He in a trap, lowest ³S state: a lower bound from the local energy, built term by term

Electrons 1 and 2 move around a fixed nucleus of charge 2. Their distances from it are a and b, and from each other u, and ∇ acts on the coordinates of both. A harmonic trap of frequency 2 pulls both towards the nucleus. E is the lowest level with orbital angular momentum 0 whose spatial wave function is antisymmetric in 1 and 2. In atomic units
  H = −∇²/2 + V, with V = −2/a − 2/b + 1/u + 2a² + 2b².
A large variational calculation gives E ≈ 3.95320 (computed). The task is to prove a lower bound without a basis set.

Use Hylleraas's coordinates s = a + b, t = a − b and u. Let p = ab, and let c = (a² + b² − u²)/(2ab) be the cosine of the angle at the nucleus. So V = 1/u − 2s/p + s² + t², and the configurations are |t| ≤ u ≤ s. The lowest state is unique and has no nodes beyond those that its symmetry forces, so it is χ times a function of s, t and u that is even in t, where χ = st. As ∇²χ = 0, ∇²(χf) = χΔf, where Δf = ∇²f + 2∇χ·∇f/χ. Then
  |∇s|² = 2, |∇t|² = 2, |∇u|² = 2, ∇s·∇t = 0, ∇s·∇u = s(1 − c)/u, ∇t·∇u = t(1 + c)/u, Δs = 4/s + 2s/p, Δt = 4/t − 2t/p, Δu = 8/u.

The local energy of φ = χ exp(−S) is
  W = Hφ/φ = V + ΔS/2 − |∇S|²/2.
For any state ψ of this form, integration by parts gives ⟨ψ|H − W|ψ⟩ = ∫|∇ψ − ψ∇φ/φ|²/2 ≥ 0, so E ≥ inf W (Barta's inequality). Here S must be finite inside the region. It may have cusps, but no kink across a surface, which would add a delta function to W. W is concave in the coefficients of S, so optimizing them is a convex problem with one constraint for each configuration, and only a few constraints are active. Adding a multiple of f to S changes W at the rate Δf/2 − ∇S·∇f. It can raise the best bound by at most its coefficient times the sum of these rates, weighted by the active constraints' Lagrange multipliers. Limits are for ε → 0⁺. Where W diverges, the constraint is that its leading coefficient is not negative, and the rates are those of that coefficient. The rates use the printed coefficients. Multipliers and optimized values are only computed. The multipliers add up to 1, apart from those where W diverges, and negligible ones are left out. “Proved” means that W ≥ the bound, with its denominators cleared, was verified rigorously for all configurations by Bernstein subdivision. Proved bounds are rounded down, and the gaps and their percentages come from the bounds and E as printed.

Start with S = αs + βu + γ(a² + b²), for which
  W = 2α/s + (4β + 1)/u + 6γ − β² + 2γa/s + 2γa/t + 2γb/s − 2γb/t + (α − 2)s/p + s² + t² − (α + γa + γb)² − (γa − γb)² − βs(1 − c)(α + γa + γb)/u − βt(1 + c)(γa − γb)/u.
With γ = 0.4, β = −0.1 and α = 2, E ≥ 2.9 is proved, which leaves a gap of 1.1 to the computed E.
At the optimum, the active constraints are:
  (1) s = 1.85, t = 0, u = 1.19 (80° apart as seen from the nucleus): multiplier 1
  (2) s = 1 + ε, t = 1, u = 1 (electron 2 at the nucleus, in line on the same side of the nucleus): εW → 2α − 4, multiplier 1.1

Each new term comes from a scan of simple ones, with constants sized from the variational wave function. Every candidate in turn is added, with all the coefficients roughly optimized, and one is picked by how much of the gap it closes, with a penalty for a long Δf. The other candidates shown are sampled afterwards, favouring those that gain, but leaving out any that beat it or nearly tie. Pairs of the candidates shown are tried too, though some may be skipped. A pair is kept only if it looks clearly better than those tried that include the term picked and have no tiny coefficient. The search also tries dropping a term that it added earlier, or changing any constant in it. These tries are reported only when they are adopted.

Round 1. About 100 candidates are tried for a term δf, including these:
  f = u²/(0.5 + s)², Δf = 20/(0.5 + s)² − 8s(1 − c)/(0.5 + s)³ − 8u²/(s(0.5 + s)³) − 4su²/(p(0.5 + s)³) + 12u²/(0.5 + s)⁴.
  f = ln(0.5 + u²), Δf = 20/(0.5 + u²) − 8u²/(0.5 + u²)².
  f = t²u/s², Δf = 8t²(1 + c)/(s²u) + 12u/s² + 4t²u/s⁴ − 8t²u/(s²p).
  f = ln(1 + a) + ln(1 + b), Δf = 2/(a(1 + a)) + 2/(s(1 + a)) + 2/(t(1 + a)) − 1/(1 + a)² + 2/(b(1 + b)) + 2/(s(1 + b)) − 2/(t(1 + b)) − 1/(1 + b)².
  f = u²/(5 + s)², Δf = 20/(5 + s)² − 8s(1 − c)/(5 + s)³ − 8u²/(s(5 + s)³) − 4su²/(p(5 + s)³) + 12u²/(5 + s)⁴.
With all the coefficients optimized again:
  f | rates at (1), (2) | weighted sum | best δ | bound
  u²/(0.5 + s)² | 0.64, −1.2 | −0.68 | no gain (meaning under about 1% of what is left to gain)
  ln(0.5 + u²) | −0.45, 0 | −0.45 | −0.083 | 2.96
  t²u/s² | 2.1, −8 | −6.7 | −0.083 | 3.34
  ln(1 + a) + ln(1 + b) | −1.6, 2 | 0.6 | 2.2 | 3.64
  u²/(5 + s)² | 0.048, −0.019 | 0.027 | no gain
Keep ln(1 + a) + ln(1 + b), so that S = αs + βu + γ(a² + b²) + δ(ln(1 + a) + ln(1 + b)).
With δ = 2.2, γ = 0.92, β = −0.05 and α = −0.1, E ≥ 3.63 is proved, which leaves a gap of 0.32.
At the optimum, the active constraints are:
  (1) s = 1.7, t = 1.27, u = 1.27 (in line on the same side of the nucleus): multiplier 0.59
  (2) s = 1.63, t = 0.14, u = 1.63 (in line on opposite sides of the nucleus): multiplier 0.26
  (3) s = 1.6, t = 0.5, u = 1.6 (in line on opposite sides of the nucleus): multiplier 0.15

Round 2. About 90 candidates are tried for a term ηf, including these:
  f = ln(5 + s), Δf = 4/(s(5 + s)) + 2s/(p(5 + s)) − 2/(5 + s)².
  f = t²/s, Δf = 12/s − 6t²/(sp).
  f = t²/(5 + s)³, Δf = 12/(5 + s)³ − 4t²/(p(5 + s)³) − 12t²/(s(5 + s)⁴) − 6st²/(p(5 + s)⁴) + 24t²/(5 + s)⁵.
  f = u², Δf = 20.
  f = s², Δf = 12 + 4s²/p.
  f = ln(5 + u), Δf = 8/(u(5 + u)) − 2/(5 + u)².
With all the coefficients optimized again:
  f | rates at (1), (2), (3) | weighted sum | best η | bound
  ln(5 + s) | 0.11, −0.24, −0.19 | −0.026 | −4.7 | 3.72
  t²/s | −4.2, 3.6, 3.1 | −1.1 | −0.19 | 3.83
  t²/(5 + s)³ | −0.025, 0.020, 0.017 | −0.007 | −11 | 3.71
  u² | 6.7, −6.7, −6.4 | 1.3 | 0.039 | 3.67
  s² | 5.0, −2.7, −1.6 | 2.0 | 0.038 | 3.72
  ln(5 + u) | 0.27, −0.43, −0.42 | −0.016 | −3.7 | 3.68
Keep t²/s, so that S = αs + βu + γ(a² + b²) + δ(ln(1 + a) + ln(1 + b)) + ηt²/s.
With η = −0.19, δ = 1.1, γ = 0.95, β = −0.062 and α = 0.402, E ≥ 3.825 is proved, which leaves a gap of 0.13.
At the optimum, the active constraints are:
  (1) s = 1.56, t = 1.14, u = 1.14 (in line on the same side of the nucleus): multiplier 0.45
  (2) s = 1.22, t = 0.48, u = 1.22 (in line on opposite sides of the nucleus): multiplier 0.29
  (3) s = 2.7, t = 0, u = 2.1 (102° apart as seen from the nucleus): multiplier 0.19
  (4) s = 1.7, t = 0, u = 1.7 (in line on opposite sides of the nucleus): multiplier 0.07

Round 3. About 90 candidates are tried for a term ζf, including these:
  f = su²/(1 + s² + t²).
  f = u²/(0.5 + s), Δf = 20/(0.5 + s) − 4s(1 − c)/(0.5 + s)² − 4u²/(s(0.5 + s)²) − 2su²/(p(0.5 + s)²) + 4u²/(0.5 + s)³.
  f = su, Δf = 2s(5 − c)/u + 4u/s + 2su/p.
  f = t²u/s².
With all the coefficients optimized again:
  f | rates at (1), (2), (3), (4) | weighted sum | best ζ | bound
  su²/(1 + s² + t²) | 2.3, −1.9, −3.5, −5.5 | −0.57 | −0.024 | 3.834
  u²/(0.5 + s) | 3.6, −2.1, −2.1, −3.3 | 0.38 | 0.063 | 3.845
  su | 5.5, 1.9, −17, −5.3 | −0.58 | no gain
  t²u/s² | 0.97, 3.1, 1.7, 3.5 | 1.9 | 0.040 | 3.872
Keep t²u/s², so that S = αs + βu + γ(a² + b²) + δ(ln(1 + a) + ln(1 + b)) + ηt²/s + ζt²u/s².
With ζ = 0.04, η = −0.2, δ = 1.3, γ = 0.96, β = −0.102 and α = 0.297, E ≥ 3.87 is proved, which leaves a gap of 0.083.
At the optimum, the active constraints are:
  (1) s = 1.53, t = 0.91, u = 1.15 (70° apart as seen from the nucleus): multiplier 0.57
  (2) s = 1.27, t = 0.87, u = 1.27 (in line on opposite sides of the nucleus): multiplier 0.25
  (3) s = 2.8, t = 0, u = 1.4 (60° apart as seen from the nucleus): multiplier 0.18

Round 4. About 90 candidates are tried for a term κf, including these:
  f = t⁴/s², Δf = 40t²/s² + 4t⁴/s⁴ − 12t⁴/(s²p).
  f = ln(1 + u), Δf = 8/(u(1 + u)) − 2/(1 + u)².
  f = t²/(0.3 + t²), Δf = 12/(0.3 + t²) − 4t²/(p(0.3 + t²)) − 28t²/(0.3 + t²)² + 4t⁴/(p(0.3 + t²)²) + 16t⁴/(0.3 + t²)³.
  f = u³/s, Δf = 6u(5 + c)/s − 2u³/(sp).
  f = ln(5 + u²), Δf = 20/(5 + u²) − 8u²/(5 + u²)².
  f = ln(0.5 + s), Δf = 4/(s(0.5 + s)) + 2s/(p(0.5 + s)) − 2/(0.5 + s)².
With all the coefficients optimized again:
  f | rates at (1), (2), (3) | weighted sum | best κ | bound
  t⁴/s² | 3.6, 1.2, 0 | 2.4 | no gain
  ln(1 + u) | 0.20, −0.87, −0.37 | −0.17 | −0.18 | 3.896
  t²/(0.3 + t²) | −1.4, −2.2, 20 | 2.3 | 0.00097 | 3.874
  u³/s | 6.1, −7.4, 3.2 | 2.2 | no gain
  ln(5 + u²) | 0.51, −0.44, −0.062 | 0.17 | 0.22 | 3.894
  ln(0.5 + s) | −0.134, 1.27, −1.55 | −0.038 | no gain
Keep ln(1 + u), so that S = αs + βu + γ(a² + b²) + δ(ln(1 + a) + ln(1 + b)) + ηt²/s + ζt²u/s² + κ ln(1 + u).
With κ = −0.18, ζ = 0.04, η = −0.206, δ = 1.3, γ = 0.962, β = −0.021 and α = 0.288, E ≥ 3.893 is proved, which leaves a gap of 0.060.
At the optimum, the active constraints are:
  (1) s = 1.37, t = 0.92, u = 1.37 (in line on opposite sides of the nucleus): multiplier 0.47
  (2) s = 1.53, t = 0.86, u = 0.86 (in line on the same side of the nucleus): multiplier 0.35
  (3) s = 2.81, t = 0, u = 1.95 (88° apart as seen from the nucleus): multiplier 0.18

Round 5. About 80 candidates are tried for a term νf, including these:
  f = ln(1 + s² + t²), Δf = 8(5 + 4s² + 4t²)/(1 + s² + t²)².
  f = su²/(3 + s² + t²).
  f = t⁴/s³, Δf = 40t²/s³ + 12t⁴/s⁵ − 14t⁴/(s³p).
  f = u/(2 + s), Δf = 8/(u(2 + s)) − 2s(1 − c)/(u(2 + s)²) − 4u/(s(2 + s)²) − 2su/(p(2 + s)²) + 4u/(2 + s)³.
Two more from the sample are left out, because their weighted sums of rates are unreliable.
With all the coefficients optimized again:
  f | rates at (1), (2), (3) | weighted sum | best ν | bound
  ln(1 + s² + t²) | 0.60, −0.0029, −2.5 | −0.17 | −0.073 | 3.907
  su²/(3 + s² + t²) | −0.23, 1.9, −2.2 | 0.16 | 0.030 | 3.899
  t⁴/s³ | 1.8, 2.9, 0 | 1.9 | 0.0083 | 3.910
  u/(2 + s) | −0.907, 1.18, −0.178 | −0.045 | −0.14 | 3.901
Keep t⁴/s³, so that S = αs + βu + γ(a² + b²) + δ(ln(1 + a) + ln(1 + b)) + ηt²/s + ζt²u/s² + κ ln(1 + u) + νt⁴/s³.
With ν = 0.008, κ = −0.18, ζ = 0.04, η = −0.206, δ = 1.4, γ = 0.976, β = −0.0212 and α = 0.2087, E ≥ 3.908 is proved, which leaves a gap of 0.045.
At the optimum, the active constraints are:
  (1) s = 1.51, t = 0.89, u = 0.89 (in line on the same side of the nucleus): multiplier 0.33
  (2) s = 1.37, t = 0, u = 1.19 (121° apart as seen from the nucleus): multiplier 0.27
  (3) s = 1.48, t = 1.14, u = 1.48 (in line on opposite sides of the nucleus): multiplier 0.26
  (4) s = 3.1, t = 0, u = 2.3 (96° apart as seen from the nucleus): multiplier 0.14

Round 6. About 80 candidates are tried for a term τf, including these:
  f = t²/(0.5 + u²), Δf = 12/(0.5 + u²) − 4t²/(p(0.5 + u²)) − 4t²(7 + 2c)/(0.5 + u²)² + 16t²u²/(0.5 + u²)³.
  f = s².
  f = ln(2 + t²), Δf = 12/(2 + t²) − 4t²/(p(2 + t²)) − 8t²/(2 + t²)².
  f = t²/(5 + s), Δf = 12/(5 + s) − 4t²/(p(5 + s)) − 4t²/(s(5 + s)²) − 2st²/(p(5 + s)²) + 4t²/(5 + s)³.
  f = u³/s.
One more from the sample is left out, because its weighted sum of rates is unreliable.
With all the coefficients optimized again:
  f | rates at (1), (2), (3), (4) | weighted sum | best τ | bound
  t²/(0.5 + u²) | −5.2, 3.1, −1.0, 1.0 | −1.0 | −0.013 | 3.919
  s² | 2.63, 1.47, 10.6, −32.2 | −0.49 | no gain
  ln(2 + t²) | −0.22, 3, −3.0, 3 | 0.38 | 0.032 | 3.918
  t²/(5 + s) | 0.0826, 0.942, −1.36, 0.741 | 0.032 | no gain
  u³/s | 9.9, 1.0, −13, −9.3 | −1.1 | −0.0073 | 3.916
Keep t²/(0.5 + u²), so that S = αs + βu + γ(a² + b²) + δ(ln(1 + a) + ln(1 + b)) + ηt²/s + ζt²u/s² + κ ln(1 + u) + νt⁴/s³ + τt²/(0.5 + u²).
With τ = −0.013, ν = 0.009, κ = −0.21, ζ = 0.025, η = −0.179, δ = 1.45, γ = 0.98, β = −0.0097 and α = 0.1769, E ≥ 3.917 is proved, which leaves a gap of 0.036.

In all, S = 0.1769s − 0.0097u + 0.98(a² + b²) + 1.45(ln(1 + a) + ln(1 + b)) − 0.179t²/s + 0.025t²u/s² − 0.21 ln(1 + u) + 0.009t⁴/s³ − 0.013t²/(0.5 + u²)
gives E ≥ 3.917. The gap is 3.4% of the first one. Optimized, all the terms give 3.919, and leaving out one that was added earlier would give:
  without ln(1 + a) + ln(1 + b): 3.66
  without t²/s: 3.814
  without t²u/s²: 3.908
  without ln(1 + u): 3.886
  without t⁴/s³: 3.910